Casimir bounds for spins 2 on a pentagonal antiprism

All 10 sites have spin s = 2. H = Σ J Sᵢ·Sⱼ over 20 bonds:
J = 2 on 1–2, 1–5, 2–3, 3–4, 4–5, 6–7, 6–10, 7–8, 8–9, 9–10
J = 1 on 1–6, 1–7, 2–7, 2–8, 3–8, 3–9, 4–9, 4–10, 5–6, 5–10
Bound E₀, the lowest of its 9,765,625 energies, by splitting H into solvable pieces.

Bounds are rounded outwards (lower ones down, upper ones up). Gaps, the slack and its shares come from the printed numbers.

If H is a sum of pieces, E₀ is at least the sum of their lowest eigenvalues. S(A) sums the spins on the sites A, so S(A)² = Σ s(s+1) + 2Σ Sᵢ·Sⱼ. Two such spins of sizes a and b, coupled to c (written a ⊗ b → c), have S(A)·S(B) = [c(c+1) − a(a+1) − b(b+1)]/2. Images are under the 20 symmetries generated by (2 5)(3 4)(6 7)(8 10), (1 2 3 4 5)(6 7 8 9 10) and (1 6 5 10 4 9 3 8 2 7).

Minimizing each bond, E₀ ≥ −10×2×2×(2 + 1) − 10×2×(2 + 1) = −180. That would need S₁·S(2,5,6,7) = −4×6 = −24, below its minimum −18.

A star is a site with some of its neighbours. A linear program shares the couplings among stars:
  0.5 S₁·S(2,5,6) ≥ −0.5×2×(6 + 1) = −7 [20 images]
Pairs in several pieces get their full J: 4×0.5 = 2 on 1–2; 2×0.5 = 1 on 1–6 (and pairs equivalent by symmetry). So E₀ ≥ −20×7 = −140. No weights do better: ⟨Sᵢ·Sⱼ⟩ = −5 on 1–2, 1–5, 2–3, 3–4, 4–5, 6–7, 6–10, 7–8, 8–9, 9–10; −4 on 1–6, 1–7, 2–7, 2–8, 3–8, 3–9, 4–9, 4–10, 5–6, 5–10 obeys all such inequalities at this energy. But it makes S(1,2,7)² = 18 + 2×(−5 − 2×4) = −8, below its minimum 0.

Adding triangles:
  0.75 S₁·S(2,5) ≥ −0.75×2×(4 + 1) = −7.5 [10 images]
  0.25 S(1,2,7)² ≥ 0 [10 images]
Pairs in several pieces get their full J: 2×0.75 + 0.5 = 2 on 1–2; 2×0.5 = 1 on 1–6 (and pairs equivalent by symmetry). Subtract the squares' s(s+1) terms, 7.5×6 = 45. So E₀ ≥ −10×7.5 − 45 = −120. Bicliques such as S(1,6)·S(5,7) gain nothing.

S(A)², S(B)² and S(A)·S(B) commute, so mixed pieces are solvable too, bonded or not:
  −(3/8) S₁·S(3,4,8,9,10) + (1/8) S(3,4,8,9,10)² is least at 2 ⊗ 3 → 5: −(3/8)×6 + (1/8)×12 = −3/4 [10 images]
  (1/6) S(1…5)² ≥ 0; likewise S(6…10)²
  (3/8) S₁·S(2,5,9) + (1/16) S(2,5,9)² is least at 2 ⊗ 6 → 4: (3/8)×(−14) + (1/16)×42 = −21/8 [10 images]
  (1/12) S₁·S(2,5) + (1/48) S(2,5)² is least at 2 ⊗ 4 → 2: (1/12)×(−10) + (1/48)×20 = −5/12 [10 images]
Pairs in several pieces get their full J: 2×3/8 + 1/3 + 3×1/4 + 2×1/12 = 2 on 1–2; 1/3 + 1/4 + 1/8 + 1/24 − 2×3/8 = 0 on 1–3; 4×1/4 = 1 on 1–6; 2×1/4 + 2×1/8 − 2×3/8 = 0 on 1–8; 2×3/8 − 2×3/8 = 0 on 1–9 (and pairs equivalent by symmetry). Subtract the squares' s(s+1) terms, (245/24)×6 = 245/4. So E₀ ≥ −10×3/4 − 10×21/8 − 10×5/12 − 245/4 = −595/6.

Any state's mean energy bounds E₀ from above. A collinear state with 2, 4, 6, 8 down frustrates 1–5, 1–7, 2–8, 3–9, 5–10, 9–10 and gives −8×8 − 6×4 + 4×4 + 2×8 = −56. In a coupled state Sᵢ acts as gᵢS(A) (projection theorem), with g = 1 at first. Joining A to B adds the energy K times the product S(A)·S(B), where K = Σ J gᵢgⱼ over the bonds between them:
  Align S(1,3) to 4: g = 1/2.
  Align S(5,9) to 4: g = 1/2.
  Align S(6,8) to 4: g = 1/2.
  S(6,8) with S₇, 4 ⊗ 2 → 2: product (6 − 20 − 6)/2 = −10, K = 2×2×(1/2) = 2, energy −20; g scales by (20 − 10)/6 = 5/3 and −2/3.
  S(1,3) with S₂, 4 ⊗ 2 → 2: product (6 − 20 − 6)/2 = −10, K = 2×2×(1/2) = 2, energy −20; g scales by (20 − 10)/6 = 5/3 and −2/3.
  S(1,2,3) with S₁₀, 2 ⊗ 2 → 4: product (20 − 6 − 6)/2 = 4, K = 0, energy 0; g scales by 1/2 and 1/2.
  S(1,2,3,10) with S(5,9), 4 ⊗ 4 → 4: product (20 − 20 − 20)/2 = −10, K = 2×(5/12)×(1/2) + 1×(5/12)×(1/2) + 1×(1/2)×(1/2) + 2×(1/2)×(1/2) = 1.375, energy −13.75; g scales by 1/2 and 1/2.
  S(1,2,3,5,9,10) with S₄, 4 ⊗ 2 → 2: product (6 − 20 − 6)/2 = −10, K = 2×(5/24) + 2×(1/4) + 2×1×(1/4) = 17/12, energy −85/6; g scales by (20 − 10)/6 = 5/3 and −2/3.
  S(1…5,9,10) with S(6,7,8), 2 ⊗ 2 → 0: product (0 − 6 − 6)/2 = −6, K = 2×1×(25/72)×(5/6) + 1×(−2/3)×(25/72) + 1×(−2/3)×(−5/18) + 1×(−5/18)×(5/6) + 1×(5/12)×(5/6) + 2×2×(5/12)×(5/6) = 55/27, energy −110/9.
So E₀ ≤ −2×20 − 13.75 − 85/6 − 110/9 = −2885/36, with S = 0.

method | certified E₀ | relative gap to −92.950
20 bonds | ≥ −180.000 | 94%
+ 110 stars | ≥ −140.000 | 51%
+ 10 triangles | ≥ −120.000 | 29%
+ 10 bicliques | ≥ −120.000 | 29%
32 pieces as above | ≥ −99.167 | 6.7%
SDP, ⟨O†O⟩ ≥ 0 for O linear in the spins (5 moments, <0.1 s) | ≥ −115.624 | 24%
SDP, O quadratic (76 moments, 0.1 s) | ≥ −94.723 | 1.9%
collinear | ≤ −56.000 | 40%
coupled | ≤ −80.138 | 14%
matrix-product state (80 multiplets kept, S = 0, 2 s) | ≤ −92.950 | 0

Uncertified ⟨Sᵢ·Sⱼ⟩, averaged over images, in the matrix-product state (coupled state in brackets): −4.02 (−3.33) on 1–2, −1.25 (−1.35) on 1–6. The last split's slack, −92.95 + 99.167 = 6.217, divides among its pieces by how far their means in that state (from unrounded correlations) exceed their minima:
piece | mean | minimum | share with images
0.375 S₁·S(2,5,9) + 0.0625 S(2,5,9)² | −2.357 | −2.625 | 43%
−0.375 S₁·S(3,4,8,9,10) + 0.125 S(3,4,8,9,10)² | −0.506 | −0.75 | 39%
(1/6) S(1…5)² | 0.32 | 0 | 10%
(1/12) S₁·S(2,5) + (1/48) S(2,5)² | −0.370 | −5/12 | 8%